Building a superpotential for the Tietz potential, one function at a time

In the continuum in three dimensions, H = −½∇² + V(r) in atomic units, with V(r) = −60/(r(1 + 2r)²). Bound the lowest level E with ℓ = 0 and with ℓ = 1 by factorizing H. Errors are relative to the binding energy.

Bounds are rounded outwards (lower ones down, upper ones up). Errors come from the printed numbers, unless stated otherwise; those marked "under" are worst cases, rounded up.

For ℓ = 0 and any φ(r), let A = d/dr − 1/r + φ. On reduced radial functions H = ½A†A + L, where L = V + ½(φ′ + 2φ/r − φ²), so E ≥ inf L (Barta), as A†A ≥ 0. If the solution of Au = 0 has a finite norm and energy, it gives the upper bound ⟨L⟩. Maximizing inf L is a convex problem. Of 27 candidate terms, each step adds the one that does best and can be rounded and proved in interval arithmetic, with near ties going to the shorter formula. A few of the others, picked by rank, are compared with it, using unrounded and uncertified optima. The tables give each step's bounds, L at a few radii, and the time to round and prove the lower bound. Errors are measured from the middle of the node count's interval.

1. Alone, a constant leaves an error of 14%. Using 1/(0.1 + r) instead would make it 1.1 times as large, and using e^(−10r) instead would make it 1.3 times as large. With φ = 60, L = 60/r − 1800 − 60/(r(1 + 2r)²) ≥ −1800, tightest at r = ∞. Here u = r exp(−60r).
2. Adding 1/(0.1 + r) removes 95% of the error. That gain would be 99% as large with e^(−10r), 54% with 1/r and under 1% with r e^(−400r²). With φ = 56.3 + 0.41/(0.1 + r), L = 56.3/r − 1584.845 + 0.41/(r(0.1 + r)) − 23.083/(0.1 + r) − 0.28905/(0.1 + r)² − 60/(r(1 + 2r)²) ≥ −1587, tightest at r ≈ 0.015. Here u = r (0.1 + r)^(−0.41) exp(−56.3r).
3. Adding e^(−20r) removes 99% of the error. That gain would be 99.8% as large with r e^(−10r), 91% with r/(0.01 + r²) and under 1% with 1/r. With φ = 56.1 + 0.655/(0.1 + r) − 2.6384e^(−20r), L = 56.1/r − 1573.605 + 0.655/(r(0.1 + r)) − 36.7455/(0.1 + r) − 0.5420125/(0.1 + r)² − 60/(r(1 + 2r)²) − 2.6384e^(−20r)/r + 174.39824e^(−20r) + 1.728152e^(−20r)/(0.1 + r) − 3.48057728e^(−40r) ≥ −1576.71, tightest at r ≈ 0.011 and 0.037.
4. Adding r/√(0.0025 + r²) removes 79% of the error. That gain would be 70% as large with r e^(−400r²). With φ = 56.4375 + 0.677/(0.1 + r) − 3.2074e^(−20r) − 0.3775r/√(0.0025 + r²), φ′ = −67.7/(1 + 10r)² + 64.148e^(−20r) − 7.55/(1 + 400r²)^(3/2) and L ≥ −1576.616, tightest at r ≈ 0.014 and 0.043.

A validated node count gives −1576.59086 < E < −1576.59085.
step | lower | error | upper | error | L(0.003) | L(0.011) | L(0.022) | L(0.04) | L(0.08) | time
1 | −1800 | 14% | −1576.549 | 0.0027% | −1562 | −1568 | −1575 | −1586 | −1607 | 4 ms
2 | −1587 | 0.66% | −1576.558 | 0.0021% | −1505 | −1585 | −1584 | −1570 | −1547 | 30 ms
3 | −1576.71 | 0.0076% | −1576.590812 | 2.7×10⁻⁶% | −1575.14 | −1576.71 | −1576.65 | −1576.70 | −1574.76 | 60 ms
4 | −1576.616 | 0.0016% | −1576.590843 | under 2×10⁻⁶% | −1576.594 | −1576.614 | −1576.606 | −1576.613 | −1575.671 | 0.1 s

Refitting without one term multiplies the final unrounded error by 350 (a constant), 190 (1/(0.1 + r)), 25 (e^(−20r)) and 4.8 (r/√(0.0025 + r²)). At step 3 the dual optimum (uncertified), the lowest-energy distribution that these terms can't rule out, puts probabilities 0.4652 and 0.5348 at r ≈ 0.01017 and 0.03823. Its ⟨r⟩ ≈ 0.0252 and ⟨V⟩ ≈ −3360 compare with the true 0.0251 and −3360.

For ℓ = 1, L = V + ½(φ′ + 4φ/r − φ²).

1. Alone, 1/(0.2 + r) leaves an error of 19%. Using e^(−5r) instead would make it 1.4 times as large, and using 1/√r instead would make it 2.6 times as large. With φ = 8/(0.2 + r), L = 16/(r(0.2 + r)) − 36/(0.2 + r)² − 60/(r(1 + 2r)²) ≥ −307, tightest at r ≈ 0.068. Here u = r² (0.2 + r)⁻⁸.
2. Adding r/(0.04 + r²) removes 94% of the error. That gain would be 99% as large with r/√(0.04 + r²). With φ = 6.14/(0.2 + r) + 3.86r/(0.04 + r²), L = 12.28/(r(0.2 + r)) + 9.65/(0.04 + r²) − 21.9198/(0.2 + r)² − 60/(r(1 + 2r)²) − 23.7004r/((0.2 + r)(0.04 + r²)) − 11.3098r²/(0.04 + r²)² ≥ −261.2, tightest at r ≈ 0.036 and 0.10. Here u = r² (0.04 + r²)^(−1.93) (0.2 + r)^(−6.14).
3. Adding a constant removes 88% of the error. That gain would be 79% as large with r e^(−25r²). With φ = 1.6/(0.2 + r) + 0.43r/(0.04 + r²) + 22.253, L = 44.506/r − 247.5980045 + 3.2/(r(0.2 + r)) − 35.6048/(0.2 + r) + 1.075/(0.04 + r²) − 9.56879r/(0.04 + r²) − 2.08/(0.2 + r)² − 60/(r(1 + 2r)²) − 0.688r/((0.2 + r)(0.04 + r²)) − 0.52245r²/(0.04 + r²)² ≥ −258.84, tightest at r ≈ 0.049 and 0.14.

A validated node count gives −258.531079 < E < −258.531078.
step | lower | error | upper | error | L(0.02) | L(0.048) | L(0.082) | L(0.13) | L(0.2) | time
1 | −307 | 19% | −250.6 | 3.1% | 119 | −282 | −301 | −248 | −178 | 10 ms
2 | −261.2 | 1.0% | −258.26 | 0.10% | −252.9 | −260.3 | −260.4 | −259.3 | −234.7 | 30 ms
3 | −258.84 | 0.12% | −258.53064 | 0.00017% | −253.31 | −258.84 | −258.59 | −258.82 | −258.19 | 50 ms

At step 3 the dual optimum (uncertified), the lowest-energy distribution that these terms can't rule out, puts probabilities 0.56 and 0.44 at r ≈ 0.050 and 0.14. Its ⟨r⟩ ≈ 0.0896 and ⟨V⟩ ≈ −670 compare with the true 0.0880 and −668.

These factorizations alone put the excitation energy between 1317.75 and 1318.09.